Lowest level of a polyomino of 18 squares with repulsive and attractive walls

A B C · D
E F G H I
J K L M N
O P Q R ·

In the union of these 18 unit squares, a particle has the energy ∫|∇ψ|² + ∮αψ², so that ∂ψ/∂n + αψ = 0 on the boundary. Here α = −1.5 along the bottom of N; and α = 1 on every other wall. Bound the lowest eigenvalue λ, in the continuum, and decide its sign. Then bound the probabilities of some well-occupied squares.

Bounds, including those on probabilities, are rounded outwards (lower ones down, upper ones up). Gaps and the probabilities' ranges come from the printed numbers.

A constant ψ gives λ ≤ (1×19 − 1.5×1)/18 = 35/36. Along a straight run of squares, the energy per unit probability is at least the lowest level of an interval with the same length and end coefficients.

direction | runs | length | α at the ends | level ≥
along x | ABC | 3 | 1, 1 | 0.434
along x | D | 1 | 1, 1 | 1.707
along x | EFGHI, JKLMN | 5 | 1, 1 | 0.208
along x | OPQR | 4 | 1, 1 | 0.289
along y | AEJO, BFKP, CGLQ | 4 | 1, 1 | 0.289
along y | DIN | 3 | −1.5, 1 | −2.251
along y | HMR | 3 | 1, 1 | 0.434

No square's two runs are cheaper than I's, so slicing gives λ ≥ −2.043.

From above, try a piecewise bilinear ψ with these corner values:

 1  2  2  1  1  1
 2  3  4  4  3  2
 2  4  6  7  8  4
 2  4  5  7 11 17
 1  2  3  4  2  ·

Summed over A to R, ∫|∇ψ|² = (12 + 16 + 40 + 16 + 16 + 28 + 40 + 100 + 120 + 24 + 16 + 16 + 60 + 490 + 28 + 30 + 52 + 258)/6 = 227 and ∫ψ² = (150 + 280 + 292 + 118 + 280 + 664 + 1012 + 1138 + 708 + 336 + 820 + 1414 + 2478 + 3820 + 196 + 456 + 838 + 1416)/36 = 456. The integral of ψ² is 199 where α = −1.5 and 784/3 where α = 1. So λ ≤ 1139/2736 ≤ 0.4164.

Hersch's method gives each shared edge its own number p, and adds p∫ψ² over that edge to the energy on one side and −p∫ψ² on the other, which changes nothing in total. Each square then separates into intervals with these Robin coefficients at their ends (α at walls), and λ is at least the lowest square's level. The table gives each interval's two coefficients and its ground state, with rounded constants and coordinates measured within the square, and adds up the exact levels, each rounded down.

square | x ends: ground state | y ends: ground state | level ≥
A | (1, −0.7): sinh(0.604x + 0.70) | (−0.4, 1): sin(0.408(1−y) + 0.39) | −0.365 + 0.166 = −0.199
B | (0.7, −0.7): exp(0.7x) | (−0.4, 1): sin(0.408(1−y) + 0.39) | −0.490 + 0.166 = −0.324
C | (0.7, 1): cos(1.21x − 0.52) | (−1.3, 1): cosh(1.33(1−y) + 0.98) | 1.471 − 1.759 = −0.288
D | (1, 1): cos(1.31x − 0.65) | (−1.4, 1): cosh(1.43(1−y) + 0.87) | 1.707 − 2.042 = −0.335
E | (1, −0.8): sinh(0.751x + 0.97) | (−0.1, 0.4): cos(0.486y + 0.20) | −0.564 + 0.236 = −0.328
F | (0.8, −0.7): sinh(0.668x + 1.2) | (−0.2, 0.4): cos(0.335y + 0.54) | −0.446 + 0.112 = −0.334
G | (0.7, −1): cosh(1.05x + 0.80) | (−0.1, 1.3): cos(0.868y + 0.11) | −1.103 + 0.752 = −0.351
H | (1, −0.1): cos(0.781x − 0.91) | (−0.9, 1): sinh(0.881(1−y) + 1.4) | 0.609 − 0.776 = −0.167
I | (0.1, 1): cos(0.929x − 0.11) | (−1.1, 1.4): sinh(1.07(1−y) + 1.0) | 0.863 − 1.135 = −0.272
J | (1, −0.8): sinh(0.751x + 0.97) | (0.2, 0.1): cos(0.539y − 0.36) | −0.564 + 0.290 = −0.274
K | (0.8, −0.8): exp(0.8x) | (0.2, 0.2): cos(0.622y − 0.31) | −0.640 + 0.387 = −0.253
L | (0.8, −0.8): exp(0.8x) | (0.2, 0.1): cos(0.539y − 0.36) | −0.640 + 0.290 = −0.350
M | (0.8, −1.4): cosh(1.45x + 0.62) | (1.3, 0.9): cos(1.35y − 0.77) | −2.090 + 1.829 = −0.261
N | (1.4, 1): cos(1.40x − 0.78) | (−1.5, 1.1): cosh(1.52(1−y) + 0.91) | 1.969 − 2.321 = −0.352
O | (1, −0.9): sinh(0.881x + 1.4) | (1, −0.2): cos(0.686y − 0.97) | −0.776 + 0.470 = −0.306
P | (0.9, −0.9): exp(0.9x) | (1, −0.2): cos(0.686y − 0.97) | −0.810 + 0.470 = −0.340
Q | (0.9, −0.9): exp(0.9x) | (1, −0.2): cos(0.686y − 0.97) | −0.810 + 0.470 = −0.340
R | (0.9, 1): cos(1.28x − 0.61) | (1, −1.3): cosh(1.33y + 0.98) | 1.632 − 1.759 = −0.127

Hence λ ≥ −0.352, set by N. Subdividing tightens this. Each row below uses the optimal p on its grid for the lower bound, and Rayleigh–Ritz with piecewise biquadratic functions for the upper one. The best trial state's kinetic energy is 2.01. Graded parts grow as 1:3:5:… from both ends.

parts per side | numbers p | functions | lower | upper | gap/kinetic energy | time
1 | 26 | 93 | −0.318 | −0.017 | 15% | 7 ms
2 equal | 124 | 329 | −0.210 | −0.069 | 7.0% | 10 ms
4 graded | 536 | 1233 | −0.134 | −0.095 | 1.9% | 40 ms
8 graded | 2224 | 4769 | −0.111 | −0.099 | 0.60% | 0.1 s
16 graded | 9056 | 18753 | −0.1033 | −0.1006 | 0.13% | 0.8 s

The attraction pulls λ below zero, which row 1 above is the first to prove.

Add a potential ±v where the ground state has probability P. As a trial state it gives λ(±v) ≤ λ ± vP, so with λ ≤ −0.1006, Hersch's lower bounds on λ(+v) and λ(−v) confine P.

place | v | λ(+v) ≥ | λ(−v) ≥ | proved range of P | best trial state
N | 0.2 | 0.0210 | −0.2398 | 60.8% to 69.6% | 65.2%
M | 0.5 | −0.0435 | −0.1732 | 11.4% to 14.6% | 12.9%
I | 1 | −0.0512 | −0.1781 | 4.9% to 7.8% | 6.2%
R | 1 | −0.0679 | −0.1581 | 3.2% to 5.8% | 4.4%